Lehmann's bounds on three ³B₂ levels of Li₃⁷⁺ (isosceles triangle with apex angle 120°, R = 0.5 bohr)

Two electrons move in the continuum around fixed nuclei: Li(1) and Li(3) are each a distance R from Li(2), at an angle of 120°, where R = 0.5. In atomic units Ĥ = h₁ + h₂ + 1/r₁₂, with h = −∇²/2 − 3/r_Li(1) − 3/r_Li(2) − 3/r_Li(3). Energies omit the nuclear repulsion, 2·9/0.5 + 9/0.866 ≈ 46.39. The point group is C2v, with Li(1) at (0, 0.43, −0.08), Li(2) at (0, 0, 0.17) and Li(3) at (0, −0.43, −0.08). In the sector ³B₂ (transforming like y), the levels are E₀ ≤ E₁ ≤ …, with each multiplet counted once. Enclose the lowest few together.

Energy bounds are rounded outwards (lower ones and ρ down, upper ones up), and certified gaps are rounded up. Heights above E₀ and their percentages come from the printed bounds.

The states of h below −1.91 are counted by the eigenvalues above 1 of its Birman–Schwinger kernel. Expanding that in 1950 Sturmians, with a bound on the rest, shows that eigenvalue number 31 is at most 0.963, so there are only 30: 13×a₁ + 7×b₂ + 7×b₁ + 3×a₂. Gaussian orbitals |i⟩ approximate those, and 6×a₁ + 3×b₂ + a₂ + 3×b₁ more allow for correlation. Bounds on their residuals prove h ≥ Σ eᵢ|i⟩⟨i| − 1.91(1 − P), where P projects on all 43. These are the main ones used below, with their radius about the centre of charge, their mean inverse distance from each kind of centre (which shows where they sit) and their e:

orbital | √⟨r²⟩ | ⟨1/r_Li(1)⟩ | ⟨1/r_Li(2)⟩ | e
1a₁ | 0.445 | 2.28 | 3.33 | −16.618
1b₂ | 0.635 | 2.51 | 1.82 | −11.342
2a₁ | 0.740 | 1.60 | 2.08 | −8.451
2b₂ | 1.3 | 1.03 | 1.01 | −4.686
3b₂ | 1.5 | 0.96 | 0.88 | −4.515
4b₂ | 2.1 | 0.61 | 0.60 | −2.627
5b₂ | 2.5 | 0.57 | 0.56 | −2.585
6b₂ | 2.1 | 0.56 | 0.56 | −2.525

Without repulsion a configuration has its bare energy, the sum of its e. A state with an electron outside P is only known to lie above −16.618 − 1.91 = −18.528, a ceiling on every bound from these orbitals. Bazley's projection restores part of the repulsion: by Cauchy–Schwarz, 1/r₁₂ is at least the operator that is (Q r₁₂ Q)⁻¹ on a set Q of configurations and 0 elsewhere, so that replacement lowers every level.

Alone in Q, a configuration is lifted by 1/⟨r₁₂⟩, which is less than its true ⟨1/r₁₂⟩, while the others stay at their bare energies. The lowest few are:

sector | configuration | bare | ⟨r₁₂⟩ | bare + 1/⟨r₁₂⟩ | ⟨1/r₁₂⟩
³B₂ | 1a₁ 1b₂ | −16.618 − 11.342 = −27.960 | 0.8373 | −26.77 | 1.37
³B₂ | 1a₁ 2b₂ | −16.618 − 4.686 = −21.304 | 1.251 | −20.50 | 0.952
³B₂ | 1a₁ 3b₂ | −16.618 − 4.515 = −21.133 | 1.449 | −20.44 | 0.828
³B₂ | 1b₂ 2a₁ | −11.342 − 8.451 = −19.793 | 0.9439 | −18.73 | 1.24
³B₂ | 1a₁ 4b₂ | −16.618 − 2.627 = −19.245 | 1.981 | −18.74 | 0.594
³B₂ | 1a₁ 5b₂ | −16.618 − 2.585 = −19.203 | 2.321 | −18.77 | 0.542
³B₂ | 1a₁ 6b₂ | −16.618 − 2.525 = −19.143 | 2.066 | −18.66 | 0.555

That projection supplies a ρ ≤ Eₙ. Take the lowest n Ritz functions ψ of K correlated Gaussians, with upper bounds λ and residuals r = (Ĥ − λ)ψ. If their matrix of (Ĥ − x)(Ĥ − ρ) has k negative eigenvalues, then at least k levels lie between x and ρ, so Eₙ₋ₖ > x. That is Lehmann's bound. Even with half its kinetic energy, h is certified to stay above −23. So with T the electrons' kinetic energy and any s > 0, Ĥ + c ≥ (T + s)/2 for c = 46 + s/2. Dividing the product by Ĥ + c gives a weighted bound, in which (ρ + c)μ takes the place of ‖r‖² when x is near λ, for a certified μ ≥ 2⟨r|(T + s)⁻¹|r⟩. For comparison, "one by one" estimates the gap from applying that to single functions from the top down, each taking as its ρ the better of the result for the level above and Bazley's bound on it.

³B₂ has 19·10 (a₁⊗b₂) + 10·4 (b₁⊗a₂) = 230 configurations. With Q made from the lowest orbitals:

orbitals | size of Q | E₀ ≥ | E₁ ≥ | E₂ ≥ | E₃ ≥
2 | 1 | −26.766 | −21.304 | −21.133 | −19.793
3 | 2 | −26.758 | −21.304 | −21.133 | −19.245
6 | 4 | −26.722 | −21.304 | −21.133 | −19.245
9 | 13 | −26.704 | −20.522 | −20.397 | −19.245
13 | 21 | −26.703 | −20.521 | −20.393 | −19.245
30 | 112 | −26.689 | −20.492 | −20.361 | −18.762
36 | 156 | −26.680 | −20.480 | −20.337 | −18.746
43 | 230 | −26.628 | −20.446 | −20.315 | −18.718

Take n = 3, ρ = −18.718, s = 10 and c = 51. In brackets is each Ritz value's gap to its weighted lower bound, with both rounded outwards:

K | λ₀ | λ₁ | λ₂ | seconds
12 | −26.434 (6.321) | −20.127 (7.671) | −19.790 (7.851) | 0.3
24 | −26.518 (0.602) | −20.323 (3.441) | −20.195 (2.835) | 0.9
48 | −26.578 (0.095) | −20.399 (0.774) | −20.266 (0.776) | 2.3
96 | −26.586 (0.017) | −20.416 (0.127) | −20.282 (0.153) | 7.1
192 | −26.5876 (0.0025) | −20.419 (0.017) | −20.285 (0.023) | 26
384 | −26.58780 (0.00034) | −20.4195 (0.0031) | −20.2854 (0.0052) | 97

At K = 384, the certified gaps compare with the estimates from the matrix's diagonal alone:

level | ‖r‖²/(ρ − λ) | unweighted gap | μ(ρ + c)/(ρ − λ) | weighted gap | one by one
E₀ | 2.00/7.86980 ≈ 0.25 | 0.26 | 7.98×10⁻⁵·32.282/7.86980 ≈ 0.00033 | 0.00034 | 0.00040
E₁ | 2.06/1.7015 ≈ 1.2 | 1.3 | 0.000158·32.282/1.7015 ≈ 0.0030 | 0.0031 | 0.038
E₂ | 1.92/1.5674 ≈ 1.2 | 1.3 | 0.000245·32.282/1.5674 ≈ 0.0050 | 0.0052 | 0.0050

level | leading configurations (uncertified) | best enclosure | height above E₀
E₀ | 1a₁ 1b₂ over 99% | [−26.58814, −26.58780] | —
E₁ | 1a₁ 2b₂ 69%, 1a₁ 3b₂ 29% | [−20.4226, −20.4195] | [6.16520, 6.16864] (±0.028%)
E₂ | 1a₁ 3b₂ 69%, 1a₁ 2b₂ 28% | [−20.2906, −20.2854] | [6.29720, 6.30274] (±0.044%)